Magnetization steps of spins 1 on an 11-site fragment of the body-centred cubic lattice

All 11 sites have spin s = 1. H = Σ J Sᵢ·Sⱼ over 16 bonds:
J = 1 on 1–3, 1–4, 2–3, 2–4, 3–5, 3–6, 4–5, 4–6, 6–8, 6–9, 7–8, 7–9, 8–10, 8–11, 9–10, 9–11
Bound the lowest energy E(S) of each total spin. With M the total Sᶻ, which M are provably the ground state's in H − hM?

Bounds on E(S) are rounded outwards (lower ones down, upper ones up), and the largest ε is rounded up. Gaps, steps and percentages come from the printed numbers.

The polarized state has E(11) = 16×1 = 16. A magnon Σ uᵢS⁻ᵢ lowers this by ε if εuᵢ = Σⱼ J sⱼ(uᵢ − uⱼ). Here Σⱼ J sⱼ is 2 on {1,2,5,7,10,11} and 4 on {3,4,6,8,9}, which leads to ε(ε − 2)⁴(ε − 4)²(ε² − 6ε + 2)(ε² − 10ε + 22) = 0. The largest ε is the top root of ε² − 10ε + 22, just under 6.7321. With each spin split into 2s spins 1/2, magnons are bosons whose hard cores and SᶻSᶻ repulsion (J > 0) only raise the energy, so E(11 − k) ≥ 16 − 6.7321k, and ε is the saturation field.

For S = 4, split H − 2.4M into solvable pieces, whose minima add up to a lower bound. S(A) sums the spins on the sites A, and a ⊗ b → c gives the sizes of two spins and of their sum. M′ is a piece's own M:
  0.6 S₆·S(3,4,8,9) is least at 1 ⊗ 4 → 3: 0.6×(−5) = −3
  0.6 S(3,4)·S(1,2,5) − 1.2M′ is least at 2 ⊗ 3 → 1: 0.6×(−8) − 1.2×1 = −6; likewise S(8,9)·S(7,10,11)
  0.4 S(3,4)·S(1,2,5,6) − 1.2M′ is least at 2 ⊗ 4 → 2: 0.4×(−10) − 1.2×2 = −6.4; likewise S(8,9)·S(6,7,10,11)
Bonds in several pieces get their full J: 0.6 + 0.4 = 1 on 1–3, 3–6 (and bonds equivalent by symmetry). The pieces' fields total 2×1.2 = 2.4 on every site. The sum is −3 − 2×6 − 2×6.4 = −27.8, so at M = S, E(S) ≥ −27.8 + 2.4S.

A moment bound minimizes ⟨H⟩ requiring only ⟨O†O⟩ ≥ 0 for spin polynomials O of a given degree (at degree 3, scalars and vectors on connected sites), and that S² acts as S(S+1) in the moments used. From degree 2 it also uses two facts about a sector's lowest state: ⟨[H, Sᵢ·Sⱼ×Sₖ]⟩ = 0, and ⟨[O, [H, O]]⟩ ≥ 0 for O = Σ c Sᵢ·Sⱼ. At S = 4 the sizes are 8 (<0.1 s), 94 (0.1 s) and 250 (0.2 s) moments. Certified bounds on E(S), with the pieces retuned for each S:
S | multiplets | magnons ≥ | pieces ≥ | degree 1 ≥ | degree 2 ≥ | degree 3 ≥ | trial ≤
10 | 10 | 9.267 | 9.142 | −6.484 | 9.145 | 9.267 | 9.268
9 | 55 | 2.535 | 2.400 | −12.088 | 3.120 | 3.299 | 3.313
8 | 209 | −4.197 | −3.539 | −17.101 | −2.196 | −1.998 | −1.965
7 | 605 | −10.929 | −8.500 | −21.535 | −6.881 | −6.679 | −6.641
6 | 1397 | −17.661 | −12.286 | −25.401 | −10.971 | −10.775 | −10.727
5 | 2640 | −24.393 | −15.500 | −28.705 | −14.480 | −14.304 | −14.263
4 | 4125 | −31.125 | −18.200 | −31.452 | −17.417 | −17.259 | −17.227
3 | 5313 | −37.857 | −20.000 | −31.178 | −19.729 | −19.706 | −19.702
2 | 5500 | −44.589 | −20.000 | −30.050 | −19.118 | −19.063 | −19.038
1 | 4213 | −51.321 | −20.000 | −28.824 | −18.453 | −18.371 | −18.332
0 | 1585 | −58.054 | −20.000 | −26.993 | −17.644 | −17.588 | −17.586

Relative to the spectrum's width, about 16 + 19.702 = 35.702, the worst gaps to the trial energies are 113% for magnons (at S = 0), 6.8% for pieces (at S = 0), 44% for degree 1 (at S = 10), 0.68% for degree 2 (at S = 6) and 0.13% for degree 3 (at S = 6).

M = S is lowest wherever its trial energy − hS is below the lower bound − hS′ of every other spin S′. That proves these steps below saturation:
  M = 3 between h = 0 and −17.259 + 19.702 = 2.443
  M = 4 between h = −17.227 + 19.706 = 2.479 and −14.304 + 17.227 = 2.923
  M = 5 between h = −14.263 + 17.259 = 2.996 and −10.775 + 14.263 = 3.488
  M = 6 between h = −10.727 + 14.304 = 3.577 and −6.679 + 10.727 = 4.048
  M = 7 between h = −6.641 + 10.775 = 4.134 and −1.998 + 6.641 = 4.643
  M = 8 between h = −1.965 + 6.679 = 4.714 and 3.299 + 1.965 = 5.264
  M = 9 between h = 3.313 + 1.998 = 5.311 and 9.267 − 3.313 = 5.954
  M = 10 between h = 9.268 − 3.299 = 5.969 and 16 − 9.268 = 6.732
The widest of these, at 3/11 of the full M, spans 36% of the saturation field. With the upper and lower bounds swapped, the same test shows that S = 0, 1 and 2 are never lowest at any h ≥ 0. The graph is bipartite, so Lieb–Mattis gives S = 3 at h = 0 without any numerics.